Choosing moments to bound the energy of phenazine in the extended Hubbard model

The molecule is C₁₂H₈N₂, with the SMILES c1ccc2nc3ccccc3nc2c1. Its 14 heavy atoms, numbered in that order, have one π orbital each, and the 16 bonds are 1–2–…–14, 1–14, 4–13 and 6–11. The Hamiltonian is H = −t Σ hᵢⱼ + Σ εᵢnᵢ + U Σ nᵢ↑nᵢ↓ + V Σ (nᵢ − 1)(nⱼ − 1), where hᵢⱼ = Σσ (c†ᵢσ cⱼσ + h.c.) hops along a bond. Here t = 1, U = 3 and V = 0.5 on the bonds, so energies are in units of t. The site energy εᵢ is −0.5 on nitrogens 5 and 12, and 0 elsewhere.

E₀ is the lowest energy of this finite lattice model with 14 π electrons. Which of nine families of constraints raise a lower bound on it most cheaply?

Bounds are rounded outwards (lower ones down, upper ones up). Unless stated otherwise, gaps and percentages come from the printed numbers.

The Hückel levels are −2.524, −2, −1.612, −1.474, −1 (twice), −0.585, 0.208, 1 (twice), 1.290, 1.362, 2 and 2.336, so 14 free electrons close a shell below a gap of 0.793, at a total of −20.39. With the interaction, the best determinant found, which breaks spin symmetry with |n↑ − n↓| up to 0.52, gives E₀ ≤ −11.565, and a matrix-product state of bond dimension 200 gives E₀ ≤ −12.874. Their difference, 1.309, serves as the correlation energy.

A ground state makes the matrix ⟨A†B⟩ positive semidefinite for A, B in any list of operators, and has ⟨A†(Σnᵢ − 14)⟩ = 0, so the least ⟨H⟩ under these conditions is a lower bound. The first list has 1, cᵢσ, nᵢ, nᵢ↑nᵢ↓, cᵢ↑cᵢ↓, the spins Sᵢ and their adjoints. Averaging over spin rotations and the four permutations of the atoms that preserve H leaves 194 unknown moments, and the bound is −20.314. No state has the optimal moments found. They make atom 4 empty, single and double with probabilities p₀ = 0.000, p₁ = 1.000 and p₂ = 0.000, for which Cauchy–Schwarz limits √(⟨h₃₄⟩² + ⟨h₄₅⟩² + ⟨h₄,₁₃⟩²) to √(8p₁)(√p₀ + √p₂) = 0.00, yet they have √(1.071² + 1.212² + 0.970²) = 1.89.

At atom 4 the equations of motion are
  [c₄↑, H] = −c₃↑ − c₅↑ − c₁₃↑ + 3n₄↓c₄↑ + φc₄↑,
  [n₄↓c₄↑, H] = 3n₄↓c₄↑ + φn₄↓c₄↑ − (n₄↓c₃↑ − S⁻₄c₃↓ + c†₃↓c₄↑c₄↓) − (n₄↓c₅↑ − S⁻₄c₅↓ + c†₅↓c₄↑c₄↓) − (n₄↓c₁₃↑ − S⁻₄c₁₃↓ + c†₁₃↓c₄↑c₄↓),
where φ = 0.5(n₃ − 1) + 0.5(n₅ − 1) + 0.5(n₁₃ − 1) is the potential of the other atoms.
They suggest some of these nine candidates, each taken together with adjoints, spin-rotated images and i ↔ j:
- Hubbard operators: nᵢ↓cᵢ↑ on the 14 atoms
- bond hops: c†ᵢσ cⱼσ′ on the 16 bonds
- spin-dressed electrons: Sᶻᵢcⱼ↑ + S⁻ᵢcⱼ↓ on the 16 bonds
- charge-dressed electrons: nᵢcⱼ↑ on the 16 bonds
- spin-3/2 operators: S⁺ᵢcⱼ↓ on the 16 bonds
- exchange operators: Sᵢ·Sⱼ on the 16 bonds
- distant spin dressings: Sᶻᵢcₖ↑ + S⁻ᵢcₖ↓ on the 22 pairs i, k two bonds apart
- two-site density matrices: ρ ⪰ 0 on the 16 bonds
- three-site density matrices: ρ ⪰ 0 on the 22 connected triples

Each round tries every candidate left. The table gives the share of the remaining gap that it closes, and in brackets the moments that it adds. Of those that close at least 2% and a third of the round's largest share, the best per added moment is kept. A row ends when its family is kept. We stop after six rounds. Figures for sets whose bounds aren't printed use unrounded values.

candidate | round 1 | round 2 | round 3 | round 4 | round 5 | round 6
Hubbard operators | 69% (74)
bond hops | 79% (294) | 51% (286) | 0% (269) | 7% (252) | 3% (235) | 3% (220)
spin-dressed electrons | 0% (235) | 12% (318) | 41% (519)
charge-dressed electrons | 49% (235) | 67% (318)
spin-3/2 operators | 0% (158) | 0% (148) | 0% (142) | 4% (108) | 0% (108) | 0% (84)
exchange operators | 0% (133) | 0% (133) | 0% (133) | 0% (122) | 0% (105) | 0% (105)
distant spin dressings | 0% (384) | 6% (484) | 22% (787) | 26% (1037) | 21% (1026)
two-site density matrices | 21% (13) | 6% (0) | 0% (0) | 0% (0) | 0% (0) | 0% (0)
three-site density matrices | 63% (412) | 45% (382) | 10% (320) | 12% (253)

round | added | moments | largest block | seconds for the kept set | E₀ ≥ | gap/correlation energy
1 | Hubbard operators | 268 | 8 | 0.2 | −15.204 | 178%
2 | charge-dressed electrons | 586 | 16 | 0.6 | −13.649 | 59%
3 | spin-dressed electrons | 1105 | 24 | 4.9 | −13.333 | 35%
4 | three-site density matrices | 1358 | 24 | 6.6 | −13.278 | 31%
5 | distant spin dressings | 2384 | 35 | 26 | −13.193 | 24%
6 | bond hops | 2604 | 35 | 30 | −13.183 | 24%

The spin-dressed electrons work together with the Hubbard operators: they raise the bound by under 0.001 in round 1, but by 0.275 in round 2. Once the Hubbard operators are in, the gain from bond hops falls from 5.845 to 1.198. Leaving one family out of the final set multiplies its gap by 2.0 (Hubbard operators), 1.69 (charge-dressed electrons), 1.63 (spin-dressed electrons), 1.07 (three-site density matrices), 1.27 (distant spin dressings) and 1.03 (bond hops).

Here are some uncertified moments of the optima found, beside the symmetry-averaged trial state's. Spin correlations are left out where the energy needn't fix them yet.

moment | round 1 | round 2 | round 6 | trial state
⟨n₃⟩ | 0.995 | 0.994 | 0.997 | 0.999
⟨n₄⟩ | 0.972 | 0.975 | 0.972 | 0.971
⟨n₅⟩ | 1.082 | 1.079 | 1.080 | 1.077
⟨n₁↑n₁↓⟩ | 0.149 | 0.135 | 0.146 | 0.156
⟨n₃↑n₃↓⟩ | 0.143 | 0.126 | 0.147 | 0.155
⟨n₄↑n₄↓⟩ | 0.166 | 0.149 | 0.160 | 0.168
⟨n₅↑n₅↓⟩ | 0.185 | 0.163 | 0.189 | 0.197
⟨h₁₂⟩ | 1.158 | 1.132 | 1.058 | 1.041
⟨h₁,₁₄⟩ | 1.310 | 1.242 | 1.312 | 1.358
⟨h₃₄⟩ | 1.055 | 1.026 | 0.997 | 0.956
⟨h₄₅⟩ | 1.126 | 1.073 | 1.101 | 1.111
⟨h₄,₁₃⟩ | 0.950 | 0.910 | 0.910 | 0.960
⟨S₁·S₂⟩ | – | – | −0.223 | −0.199
⟨S₁·S₁₄⟩ | – | – | −0.332 | −0.337
⟨S₃·S₄⟩ | – | – | −0.188 | −0.160
⟨S₄·S₅⟩ | – | – | −0.226 | −0.217

The mean occupations per one-electron orbital, each rounded on its own, are:

level | round 1 | round 2 | round 6 | trial state
−2.524 | 1.982 | 1.971 | 1.947 | 1.953
−2.000 | 1.973 | 1.953 | 1.938 | 1.939
−1.612 | 1.952 | 1.911 | 1.916 | 1.908
−1.474 | 1.941 | 1.911 | 1.912 | 1.911
−1.000 | 1.897 | 1.825 | 1.869 | 1.885
−0.585 | 1.678 | 1.551 | 1.724 | 1.793
0.208 | 0.366 | 0.489 | 0.292 | 0.211
1.000 | 0.083 | 0.151 | 0.121 | 0.112
1.290 | 0.053 | 0.096 | 0.088 | 0.093
1.362 | 0.053 | 0.090 | 0.088 | 0.088
2.000 | 0.024 | 0.044 | 0.062 | 0.060
2.336 | 0.017 | 0.032 | 0.055 | 0.048

With the multipliers checked in interval arithmetic, the families kept give −13.183 ≤ E₀ ≤ −12.874. For other values of V, here is the bracket with the first list and Hubbard operators, and the share of it that one more family closes.

V | 0 | 0.375 | 0.75 | 1.5 | 3
E₀ ≤ | −11.947 | −12.623 | −13.414 | −15.671 | −32.016
E₀ ≥ | −12.973 | −14.589 | −16.568 | −21.985 | −38.622
bond hops | 0% | 44% | 62% | 75% | 78%
spin-dressed electrons | 52% | 17% | 5% | 0.3% | 4%
charge-dressed electrons | 20% | 60% | 75% | 78% | 79%
spin-3/2 operators | 0% | 0% | 0% | 0% | 0%
exchange operators | 0% | 0% | 0% | 0% | 0%
distant spin dressings | 24% | 9% | 3% | 0.3% | 2%
two-site density matrices | 0% | 5% | 5% | 2% | 2%
three-site density matrices | 13% | 41% | 48% | 49% | 69%